Weighted cluster bounds for the spinless t–V model on a chain with triangles, four-rings, pentagons and four sites per cell at n = 3/4

Spinless fermions move on an infinite one-dimensional lattice with sites A, B, C and D in each cell. Each cell's bonds, with the far end's cell offset in brackets, are of five types:
  α: A–B, A–D
  β: A–C
  γ: B–C, C–D
  δ: B–D(1)
  ζ: C–B(1), D–C(1)
Coordination numbers are 3 for A, 4 for B and D, and 5 for C.

  H = Σ_bonds [−t T_ij + V n_i n_j],

with T_ij = c†_i c_j + h.c. and n_i = c†_i c_i. Here t = 1 and V = −1. There are n = 3/4 fermions per site, or 3 per cell, and e is the ground-state energy per site. How well do clusters of 2 to 14 sites bound e from below?

Bounds are rounded outwards (lower ones down, upper ones up), and a tiny safety margin can shift even round values. Gaps come from the printed numbers.

Single bonds. First write H as a sum of two-site operators h.
  α, 2 per cell (1 = A, 2 = B): h = −T_12 − n_1 n_2. With N = 0 to 2 fermions the lowest levels are 0, −1 and −1.
  β, 1 per cell (1 = A, 2 = C): the same h as α.
  γ, 2 per cell (1 = B, 2 = C): the same h as α.
  δ, 1 per cell (1 = B, 2 = D): the same h as α.
  ζ, 2 per cell (1 = C, 2 = B): the same h as α.
The minima add, so e ≥ [2 × (−1) − 1 + 2 × (−1) − 1 + 2 × (−1)]/4 = −2.0000.

Upper bounds come from trial states. Uncorrelated sites, filled at random, have energy −1.125. A Hartree–Fock state with about equal densities on equivalent sites gives e ≤ −1.6608. Matrix-product states of bond dimension 16, 40 and 100 give e ≤ −1.6678, −1.6704 and −1.6707. A gap is the distance from a lower bound to −1.6707, relative to the energy −1.125 + 1.6707 = 0.5457 gained over the uncorrelated sites.

Anderson's clusters. Averaging a ground state over the lattice's symmetries keeps its energy and gives equivalent terms equal means. The equivalent sites are B ~ D. So if a cluster operator h has the same total coefficient, for each type of term, as one cell of H − μ Σ n_i, then 4e − 3μ = ⟨h⟩, which is at least the lowest level λ of h over all sectors of particle number. Each bound has its own best μ, and a cluster's means refer to a mixture of the lowest states of h with the right density. Several clusters (I, II, …) may share h, and then their λ add. In equal sharing, each of them counts once for every symmetric copy that it has per cell. The table gives the lower bound on e when each total is shared equally, and when the shares are optimized. Sites are named by position, so B1 is site B of cell 1.
row | sites | shape | bonds | largest sector | equal weights | optimized | gap | seconds
(a) | A0 B0 C0; B0 D1 C2 | triangle; path | 1α 1β 1γ; 1δ 1ζ | 3 | −1.8926 | −1.8442 | 32% | <0.1
(b) | A0 B0 C0 B1; A0 B0 C0 D1 | triangle, one dangling site; triangle, one dangling site | 1α 1β 1γ 1ζ; 1α 1β 1γ 1δ | 6 | −1.8233 | −1.8035 | 24% | <0.1
(c) | A0 B0 C0 D1; A0 C0 D0 C1 | triangle, one dangling site; triangle, one dangling site | 1α 1β 1γ 1δ; 1α 1β 1γ 1ζ | 6 | −1.8471 | −1.8018 | 24% | <0.1
(d) | A0 B0 C0 B1 D1 | triangle, two dangling sites | 1α 1β 1γ 1δ 1ζ | 10 | −1.8145 | −1.7955 | 23% | <0.1
(e) | B0 A1 C1 D1 C2 | triangle, two dangling sites | 1α 1β 1γ 1δ 1ζ | 10 | −1.8566 | −1.7917 | 22% | <0.1
(f) | A0 B0 C0 D0 C1 D1 | two triangles, two 5-rings | 2α 1β 3γ 1δ 1ζ | 20 | −1.7696 | −1.7468 | 14% | 0.1
(g) | B0 A1 B1 C1 D1 C2 | two triangles, two dangling sites | 2α 1β 2γ 1δ 1ζ | 20 | −1.7986 | −1.7624 | 17% | <0.1
(h) | A0 B0 C0 D0 A1 C1 D1 | three triangles, two 5-rings | 3α 2β 3γ 1δ 1ζ | 35 | −1.7572 | −1.7339 | 12% | 0.1
(i) | B0 D0 A1 B1 C1 D1 B2 | two triangles, three dangling sites | 2α 1β 2γ 1δ 2ζ | 35 | −1.7811 | −1.7623 | 17% | 0.1
(j) | A0 B0 C0 D0 A1 B1 C1 D1 | four triangles, 4-ring, four 5-rings | 4α 2β 4γ 1δ 2ζ | 70 | −1.7243 | −1.7227 | 9.5% | <0.1
(k) | B0 D0 A1 B1 C1 D1 B2 C2 | two triangles, 4-ring, two dangling sites | 2α 1β 3γ 1δ 3ζ | 70 | −1.7900 | −1.7404 | 13% | 0.2
(l) | A0 B0 C0 D0 A1 B1 C1 D1 B2 | four triangles, 4-ring, four 5-rings, one dangling site | 4α 2β 4γ 1δ 3ζ | 126 | −1.7328 | −1.7154 | 8.2% | 0.3
(m) | A0 B0 C0 D0 A1 B1 C1 D1 B2 C2 | four triangles, two 4-rings, four 5-rings | 4α 2β 5γ 1δ 4ζ | 252 | −1.7435 | −1.7107 | 7.3% | 0.6
(n) | D0 A1 B1 C1 D1 A2 B2 C2 D2 B3 | four triangles, 4-ring, four 5-rings, two dangling sites | 4α 2β 4γ 1δ 4ζ | 252 | −1.7522 | −1.7153 | 8.2% | 0.4
(o) | A0 B0 C0 D0 A1 B1 C1 D1 A2 B2 C2 D2 | six triangles, two 4-rings, eight 5-rings | 6α 3β 6γ 2δ 4ζ | 924 | −1.7130 | −1.7057 | 6.4% | 1
(p) | A0 B0 C0 D0 A1 B1 C1 D1 A2 B2 C2 D2 B3 C3 | six triangles, three 4-rings, eight 5-rings | 6α 3β 7γ 2δ 6ζ | 3432 | −1.7207 | −1.6922 | 3.9% | 13
(q) | D0 A1 B1 C1 D1 A2 B2 C2 D2 A3 B3 C3 D3 B4 | six triangles, two 4-rings, eight 5-rings, two dangling sites | 6α 3β 6γ 2δ 6ζ | 3432 | −1.7333 | −1.6944 | 4.3% | 5
With equal weights (e), (i), (k), (l), (m), (n), (p) and (q) each lose to some smaller cluster. Optimized, (m) with 10 sites beats every equal-weight row.

Number the sites as listed, from 1. Row (a) has bonds α 12, β 13, γ 23 in I and δ 12, ζ 23 in II. Its optimized weights, at μ = −0.62, round to
  h on I = −2 T_12 − T_13 − 2 T_23 − 2 n_1 n_2 − n_1 n_3 − 2 n_2 n_3 + 0.62 n_1 + 1.29 n_2 + 0.58 n_3.
  h on II = −T_12 − 2 T_23 − n_1 n_2 − 2 n_2 n_3 − 0.05 n_2 + 0.04 n_3.
With 0, 1, 2, … fermions the lowest levels are about 0.00, −2.507, −2.30, −2.510 on I; 0.00, −2.25, −3.007, −3.010 on II. The proved minima give e ≥ [−2.5101 − 3.0101 − 0.62 × 3]/4 ≥ −1.8451. A separate certificate, not shown, has less rounded coefficients, and its own minima over all particle numbers give −1.8442.

Row (e) has bonds α 24, β 23, γ 34, δ 14, ζ 45. Its optimized weights, at μ = −1.12, round to
  h = −2 T_24 − T_23 − 2 T_34 − T_14 − 2 T_45 − 2 n_2 n_4 − n_2 n_3 − 2 n_3 n_4 − n_1 n_4 − 2 n_4 n_5 + 1.12 n_2 + 0.4 n_1 + 1.84 n_4 + 1.02 n_3 + 0.1 n_5.
The levels are about 0.00, −2.74, −3.55, −3.807, −3.806, −3.52. The proved minimum gives e ≥ [−3.8074 − 1.12 × 3]/4 ≥ −1.7919. A separate certificate with less rounded coefficients gives −1.7917.

Row (f) has bonds α 12 14, β 13, γ 23 34 56, δ 26, ζ 45. Its optimized weights, at μ = −1.01, round to
  h = −0.89 T_12 − 1.11 T_14 − T_13 − 0.8 T_23 − 0.95 T_34 − 0.25 T_56 − T_26 − 2 T_45 − 0.74 n_1 n_2 − 1.26 n_1 n_4 − n_1 n_3 − 0.43 n_2 n_3 − 0.78 n_3 n_4 − 0.79 n_5 n_6 − n_2 n_6 − 2 n_4 n_5 + 1.01 n_1 + 0.38 n_2 + 1.01 n_4 + 0.63 n_6 + 0.35 n_3 + 0.66 n_5.
The levels are about 0.00, −2.20, −3.26, −3.954, −3.955, −3.959, −3.960. The proved minimum gives e ≥ [−3.9601 − 1.01 × 3]/4 ≥ −1.7476. A separate certificate with less rounded coefficients gives −1.7468.

Row (j) has bonds α 12 14 56 58, β 13 57, γ 23 34 67 78, δ 28, ζ 36 47. In its certificate, at μ = −1.11, h is the sum over rows of the coefficient times the average of the operators.
operators | equal share | mean at equal shares (uncertified) | optimized coefficient, rounded
T_ij on α bonds, total −2:
  T_12, T_58 | 1/2 | 0.48 | −1.16
  T_14, T_56 | 1/2 | 0.25 | −0.84
T_ij on γ bonds, total −2:
  T_23, T_78 | 1/2 | 0.09 | −1.1
  T_34, T_67 | 1/2 | 0.46 | −0.9
n_i n_j on α bonds, total −2:
  n_1 n_2, n_5 n_8 | 1/2 | 0.52 | −1.17
  n_1 n_4, n_5 n_6 | 1/2 | 0.55 | −0.83
n_i n_j on γ bonds, total −2:
  n_2 n_3, n_7 n_8 | 1/2 | 0.58 | −0.91
  n_3 n_4, n_6 n_7 | 1/2 | 0.50 | −1.09
n_i on B and D, total 2.22:
  n_2, n_8 | 1/2 | 0.73 | 1
  n_4, n_6 | 1/2 | 0.70 | 1.22
The terms that leave no choice add −(T_13 + T_57)/2 − T_28 − 2(T_36 + T_47)/2 − (n_1 n_3 + n_5 n_7)/2 − n_2 n_8 − 2(n_3 n_6 + n_4 n_7)/2 + 1.11(n_1 + n_5)/2 + 1.11(n_3 + n_7)/2.
The levels are about 0.00, −1.50, −2.00, −2.85, −3.50, −3.561, −3.560, −3.48, −3.560. The proved minimum gives e ≥ [−3.5610 − 1.11 × 3]/4 ≥ −1.7228. A separate certificate with less rounded coefficients gives −1.7227. Equal weights let ⟨T_34⟩ exceed ⟨T_23⟩ by 0.37, and the optimum brings both to about 0.23.

The gap 0.0520 of (j) splits among the terms of H by the difference of their uncertified means:
term | coefficient per site | mean in the bound | in the best trial state | part of the gap
T_ij on α bonds | −0.5 | 0.2567 | 0.3405 | −0.042
T_ij on β bonds | −0.25 | 0.0912 | 0.0273 | 0.016
T_ij on γ bonds | −0.5 | 0.2300 | 0.2308 | −0.0004
T_ij on δ bonds | −0.25 | 0.4768 | 0.3473 | 0.032
T_ij on ζ bonds | −0.5 | 0.4777 | 0.3693 | 0.054
n_i n_j on α bonds | −0.5 | 0.5804 | 0.5299 | 0.025
n_i n_j on β bonds | −0.25 | 0.6226 | 0.6061 | 0.004
n_i n_j on γ bonds | −0.5 | 0.5670 | 0.5756 | −0.004
n_i n_j on δ bonds | −0.25 | 0.4785 | 0.5108 | −0.008
n_i n_j on ζ bonds | −0.5 | 0.4990 | 0.5497 | −0.025

Result: −1.6922 ≤ e ≤ −1.6707, a gap of 3.9%. The lower bound comes from row (p), by a separate certificate that is not shown. The best mean-field energy found, −1.6608, is too high by 0.0099 to 0.0314.